Ground state of a quantum graph with one independent loop and four Dirichlet ends

The wires are DI, EF, EG of length 2; AB, BC, HI, DO, HO of length 3; BE, CD, EH, CO, IO of length 6. On each, the Hamiltonian is −d²/dx². At an end marked O, ψ = 0. At the vertices A to I, ψ is continuous and its outgoing slopes add up to zero. Bound the lowest level λ₁.

Bounds are rounded outwards (lower ones down, upper ones up), and the tabulated energies are rounded up. Gaps come from the printed bounds.

The total length is 51, and cutting AB, EF or EG would isolate a part from O, so rearrangement onto an interval with one free end gives λ₁ ≥ π²/10404 ≥ 0.000948.

The torsion function w solves −w″ = 1. Its vertex values, named after the vertices, obey Σ(own − neighbour's)/ℓ = Σℓ/2, summed over a vertex's wires, of lengths ℓ:

2A − 2B = 9
−2A + 5B − 2C − E = 36
−2B + 4C − D = 45
−C + 6D − 3I = 33
−B + 8E − 3F − 3G − H = 48
−E + F = 2
−E + G = 2
−E + 5H − 2I = 36
−3D − 2H + 6I = 33

So (A, B, C, D, E, F, G, H, I) = (46362, 44157, 31818, 16908, 46785, 47765, 47765, 20013, 17820)/490.

wire | ℓ | w, with x from the first end | maximum | ∫w | ∫w²
AB | 3 | 23181/245 − x²/2 | 94.62 at A | 279.35 | 26017
BC | 3 | 44157/490 − 1689x/245 − x²/2 | 90.12 at B | 234.83 | 18540
BE | 6 | 44157/490 + 954x/245 − x²/2 | 97.70 at x = 954/245 | 574.79 | 55089
CD | 6 | 15909/245 − 29x/14 − x²/2 | 64.93 at C | 316.32 | 17150
DI | 2 | 8454/245 + 473x/245 − x²/2 | 36.37 at x = 473/245 | 71.54 | 2560
EF | 2 | 9357/98 + 2x − x²/2 | 97.48 at F | 193.63 | 18746
EG | 2 | 9357/98 + 2x − x²/2 | 97.48 at G | 193.63 | 18746
EH | 6 | 9357/98 − 1496x/245 − x²/2 | 95.48 at E | 426.97 | 31887
HI | 3 | 2859/70 + 2x/245 − x²/2 | 40.84 at x = 2/245 | 118.07 | 4652
CO | 6 | 15909/245 − 3833x/490 − x²/2 | 64.93 at C | 212.80 | 9667
DO | 3 | 8454/245 − 4901x/490 − x²/2 | 34.51 at D | 54.01 | 1270
HO | 3 | 2859/70 − 424x/35 − x²/2 | 40.84 at H | 2223/35 | 1762
IO | 6 | 1782/49 − 150x/49 − x²/2 | 1782/49 at I | 6228/49 | 3365

For a positive function, the least value of −w″/w is a lower bound (Barta), so λ₁ ≥ 1/max w ≥ 0.01023. As a trial state, w gives λ₁ ≤ ∫w/∫w² ≈ 2867/209451, at most 0.01369.

A bound on λ₂ comes from the trace of the Green function. Between vertices it is the inverse R of the conductance matrix, and 245R has the lower triangle

A: 1836
B: 1101 1101
C: 594 594 711
D: 174 174 186 396
E: 645 645 360 150 1215
F: 645 645 360 150 1215 1705
G: 645 645 360 150 1215 1215 1705
H: 189 189 126 126 315 315 315 441
I: 150 150 135 240 180 180 180 210 435

Setting ψ = 0 at all vertices lowers no level, and reduces Σ1/λₙ by T = Σℓ(Rᵤᵤ + Rᵤᵥ + Rᵥᵥ)/3 = (12114 + 7218 + 17766 + 7758 + 2142 + 8270 + 8270 + 11826 + 3258 + 4266 + 1188 + 1323 + 2610)/735 = 88009/735. It leaves the lowest levels π²/36 and π²/36. So 1/λ₁ ≤ T + 36/π², or λ₁ ≥ 0.008104, and 1/λ₂ ≤ T + 72/π² − 1/0.01369, or λ₂ ≥ 0.0185.

With more digits, the energy of w is 2866.540/209450.8 ≈ 0.013686, and its variance is 51/209450.8 − 0.013686² ≈ 5.62×10⁻⁵. Temple's bound is 0.013686 − 5.62×10⁻⁵/(0.0185 − 0.013686), so λ₁ ≥ 0.00201, no better than Barta's 0.01023. Each further step solves −v″ = w and replaces w by v. The table gives its energy and variance, and Temple's bound both with λ₂ ≥ 0.0185 and with λ₂ ≥ 0.0506, which an exact count of levels proves.

step | upper | variance | lower, with 0.0185 | with 0.0506 | smaller gap/upper | time so far
1 | 0.013686 | 5.62×10⁻⁵ | 0.00201 | 0.01216 | 11% | <1 ms
2 | 0.01311197 | 1.1314×10⁻⁶ | 0.012901 | 0.013081 | 0.24% | 2 ms
3 | 0.01309271 | 4.1×10⁻⁸ | 0.0130851 | 0.0130916 | 0.0085% | 4 ms
4 | 0.013091957 | 1.664×10⁻⁹ | 0.013091649 | 0.013091912 | 0.00034% | 6 ms